Barta's bound for the Heisenberg model on a 20-site fragment of the simple cubic lattice

For 20 spins 1/2, H = Σ Sᵢ·Sⱼ over 32 bonds: 1–2, 1–6, 2–7, 3–4, 3–7, 3–11, 4–8, 4–12, 5–6, 5–9, 5–13, 6–7, 6–10, 6–14, 7–8, 7–15, 8–16, 9–10, 9–17, 10–18, 11–12, 11–15, 12–16, 13–14, 13–17, 14–15, 14–18, 14–19, 15–16, 15–20, 17–18, 19–20. Bound the lowest energy E with total Sᶻ = 0, and the step from E to the lowest energy with Sᶻ = 1.

Bounds are rounded outwards (lower ones down, upper ones up) unless marked “about”. Errors and the step's range come from the printed bounds.

Rotating the sublattice {1,4,5,7,10,11,14,16,17,20} by π about z (Marshall) makes every exchange element −1/2, so E ≥ min Hψ/ψ for any ψ > 0 on the 184,756 configurations with 10 spins down. By Lieb–Mattis the ground state has spin (10 − 10)/2 = 0, so E is its energy. If a counts antiparallel bonds, ψ = 1 has Hψ/ψ = 8 − a. As a is at most 32 and averages 32×2×10×10/(20×19) = 320/19, −24 ≤ E ≤ −8.842.

Take ψ = tᵃ with t = 1.25. Exchanging an antiparallel bond's spins adds −½t^(the change in a) to the diagonal energy. The worst configuration at 13 of the 26 values of a:
a | configurations | down spins of the worst | Hψ/ψ
32 | 2 | {2,3,6,8,9,12,13,15,18,19} | −8 − ½(2t⁻² + 14t⁻⁴ + 4t⁻⁵ + 8t⁻⁶ + 4t⁻⁸) ≥ −13.547
28 | 56 | {2,3,5,6,8,10,12,15,17,19} | −6 − ½(3 + 2t⁻¹ + 6t⁻² + 10t⁻⁴ + 2t⁻⁵ + 4t⁻⁶ + t⁻⁸) ≥ −13.204
26 | 236 | {1,4,5,7,10,11,15,16,17,19} | −5 − ½(t⁴ + 2t + 10t⁻² + 2t⁻³ + 11t⁻⁴) ≥ −13.436
24 | 1304 | {2,3,6,7,8,9,12,13,18,19} | −4 − ½(t⁸ + 4 + 4t⁻² + 2t⁻³ + 13t⁻⁴) ≥ −13.435
22 | 4652 | {1,4,5,6,10,11,15,16,17,19} | −3 − ½(t⁴ + 3t² + 5 + 2t⁻¹ + 9t⁻² + 2t⁻⁴) ≥ −13.155
20 | 13,786 | {2,3,5,6,7,8,10,12,17,19} | −2 − ½(t⁸ + t⁴ + 2t + 6 + 8t⁻² + 2t⁻⁴) ≥ −13.421
18 | 24,424 | {2,4,5,9,11,13,14,15,16,19} | −1 − ½(4t⁴ + 2t² + 2t + 5 + 4t⁻² + t⁻⁴) ≥ −12.681
16 | 26,194 | {2,3,5…10,12,19} | −½(t⁸ + 4t⁴ + 2t + 4 + 4t⁻² + t⁻⁴) ≥ −12.598
14 | 16,160 | {1,4,5,6,10…14,19} | 1 − ½(t⁸ + 3t⁴ + 6t² + 4) ≥ −12.330
12 | 5172 | {2…10,19} | 2 − ½(t⁸ + 7t⁴ + 2t + 2) ≥ −11.776
10 | 1108 | {1,2,3,5,6,7,11,13,14,15} | 3 − ½(2t⁶ + 6t⁴ + 2t³) ≥ −10.093
8 | 124 | {1…10} | 4 − ½(2t⁸ + 6t⁴) ≥ −9.285
6 | 8 | {2,3,4,7,8,11,12,15,16,19} | 5 − ½(t⁸ + t⁴ + t² + 2t + t⁻²) ≥ −1.553
The other values of a give at least −13.191, so E ≥ −13.547. Raising t worsens the row a = 24, and lowering it a = 32. Numerically, those values of a hold 16% and 6.5% of the true state's weight.

For comparison, H is the sum of the stars of 2, 3 and 5 bonds around {1,4,5,7,10,11,14,16,17,20}, with the minima −(2 + 2)/4, −(3 + 2)/4 and −(5 + 2)/4, so E ≥ −2×1 − 6×1.25 − 2×1.75 = −13.

The eigenvector certifies −11.91765 ≤ E ≤ −11.91764. Barta's and Rayleigh's bounds, each optimized, with parameters counted after symmetry and errors relative to that upper end:
  tᵃ (1 parameter, 0.2 s): −13.482 (13%) and −11.236 (5.7%)
  a factor per bond (8 parameters, 0.4 s): −13.010 (9.2%) and −11.491 (3.6%)
  + pairs at distance 2 (17 parameters, 0.8 s): −12.723 (6.8%) and −11.686 (1.9%)
  + all pairs (34 parameters, 2 s): −12.516 (5.0%) and −11.845 (0.61%)
Rayleigh's best t is about 1.366, and at its unrounded value Barta's bound is about −19.4.

With 9 spins down, such functions give [−12.143, −11.397]. So by them alone the singlet–triplet gap lies between −12.143 + 11.845 = −0.298 and −11.397 + 12.516 = 1.119, which doesn't even show its sign. That sector's eigenvector certifies [−11.45958, −11.45957], and the two eigenvectors narrow the difference to [0.45806, 0.45808].